Bosons at fillings 2/3, 3 and 20 of the n = 1 Landau level, above a metal gate

Spinless bosons on the infinite plane are confined to the n = 1 Landau level, with ν particles per flux quantum. Lengths are in magnetic lengths. A metal plane at distance 1 gives each charge an opposite image. The pair potential is v(r) = 1/r − 1/√(r² + 4), with transform v̂(k) = 2π(1 − exp(−2k))/k. The level's form factor is F = 1 − (1/2)x, with x = k². We bound ε, the least interaction energy per particle less the uniform mean field, in this projected model.

Bounds are rounded outwards: lower ones and their terms down, and upper ones (the trial states' energies) up. Gaps and percentages come from the printed numbers.

The guiding centres Rⱼ have a structure factor s = ⟨|Σⱼ exp(ik·Rⱼ)|²⟩/N ≥ 0, averaged over angles and without the mean density's peak. Write x = k² and [f] = ∫s f exp(−x/2) dx. A particle has on average aₘ = 2ν − 2(−1)ᵐ + [Lₘ] ≥ 0 partners of relative angular momentum m, with Laguerre's Lₘ(x). The statistics make aₘ = 0 for odd m. With U = (1 − (1/2)x)² v̂/(4π), ε = ε₀ + [U]/2, where ε₀ = −½∫U exp(−x/2) dx = −0.2979, rounded down. Since s ≥ 0, any W ≤ U has [W] ≤ [U]. A certificate is a W whose moment the constraints bound from below. Interval arithmetic proves each inequality for all x > 0.

ν = 2/3.
W = −0.05L₁ + 0.072L₂ + 0.005L₃ = 0.027 − 0.109x + 0.087x²/2 − 0.005x³/6 ≤ U

x | 0.5 | 1 | 2 | 3 | 4 | 7 | 10 | 15.2
U | 0.3010 | 0.1081 | 0 | 0.0699 | 0.2454 | 1.175 | 2.525 | 5.584
W | −0.0167 | −0.0393 | −0.0237 | 0.0690 | 0.2337 | 1.110 | 2.454 | 5.494

So [W] = 0.234 − 0.054ν + 0.072a₂, and ε ≥ −0.2979 + 0.0990 = −0.1989.

ν = 3.
W = −0.0337L₁ + 0.0402L₂ − 0.0076L₃ + 0.0013L₅ = 0.0002 − 0.0304x + 0.0304x²/2 − 0.0054x³/6 + 0.0065x⁴/24 − 0.0013x⁵/120 ≤ U

x | 0.5 | 1 | 2.2 | 4 | 7 | 10 | 15.7
U | 0.3010 | 0.1081 | 0.0032 | 0.2454 | 1.175 | 2.525 | 5.919
W | −0.0113 | −0.0156 | 0.0031 | 0.1224 | 0.6917 | 1.941 | 5.908

So [W] = 0.1604 − 0.0004ν + 0.0402a₂, and ε ≥ −0.2979 + 0.0796 = −0.2183.

ν = 20.
W = −0.003L₁ + 0.011L₂ − 0.018L₃ + 0.002L₅ = −0.008 + 0.025x − 0.023x²/2 − 0.002x³/6 + 0.01x⁴/24 − 0.002x⁵/120 ≤ U

x | 0.5 | 1 | 1.9 | 4 | 7 | 10 | 17.1
U | 0.3010 | 0.1081 | 0.0008 | 0.2454 | 1.175 | 2.525 | 6.891
W | 0.0016 | 0.0056 | 0.0007 | −0.0237 | 0.2095 | 1.259 | 6.648

So [W] = 0.06 + 0.016ν + 0.011a₂, and ε ≥ −0.2979 + 0.1900 = −0.1079.

From above, a condensate with one vortex in each cell of area 2π has ε = νΣU(G²) exp(−G²/2), over nonzero reciprocal vectors. The triangular lattice's first shells, of six each, have G² = 4π/√3 times 1, 3 and 4, where U = 1.276, 10.47 and 16.94. The table sums all shells, unrounded, and its rectangular lattice is the best of 93 shapes tried.

State | ν = 2/3 | ν = 3 | ν = 20
triangular vortex lattice | 0.137 | 0.615 | 4.094
square vortex lattice | 0.125 | 0.561 | 3.734
rectangular vortex lattice, sides 1 : √7 | 0.035 | 0.157 | 1.047

Optimized lower bounds follow, first from the pair constraints up to a given m, and last with one group of them left out.

Constraints | ν = 2/3 | ν = 3 | ν = 20 | Time
s ≥ 0 alone | −0.298 | −0.298 | −0.298 | –
m ≤ 1 | −0.298 | −0.298 | −0.298 | 0.04 s
m ≤ 3 | −0.198 | −0.237 | −0.285 | 0.06 s
m ≤ 5 | −0.198 | −0.218 | −0.101 | 0.04 s
m ≤ 7 | −0.198 | −0.218 | −0.101 | 0.05 s
m ≤ 11 | −0.197 | −0.213 | −0.079 | 0.08 s
m ≤ 15 | −0.197 | −0.213 | −0.076 | 0.1 s
m ≤ 19 | −0.197 | −0.213 | −0.076 | 0.2 s
m ≤ 19 without the statistics' zeros | −0.251 | −0.298 | −0.298 | –
m ≤ 19 without aₘ ≥ 0 | −0.283 | −0.260 | −0.098 | –

With gaps relative to |ε₀|:
At ν = 2/3, −0.197 ≤ ε ≤ 0.035 (78%).
At ν = 3, −0.213 ≤ ε ≤ 0.157 (124%).
At ν = 20, −0.076 ≤ ε ≤ 1.047 (377%).

The first amplitudes at the relaxations' optima are uncertified, and 0 means under 0.0005.

m | 0 | 2 | 4 | 6
pseudopotential Vₘ | 0.286 | 0.190 | 0.0465 | 0.0228
ν = 2/3: aₘ with pair constraints | 0.99 | 0 | 8.06 | 1.64
in the best trial state | 2.17 | 1.34 | 3.68 | 4.81
ν = 3: aₘ with pair constraints | 10.45 | 0 | 20.56 | 19.57
in the best trial state | 9.77 | 6.05 | 16.55 | 21.64
ν = 20: aₘ with pair constraints | 82.81 | 0 | 99.07 | 143.34
in the best trial state | 65.13 | 40.33 | 110.31 | 144.23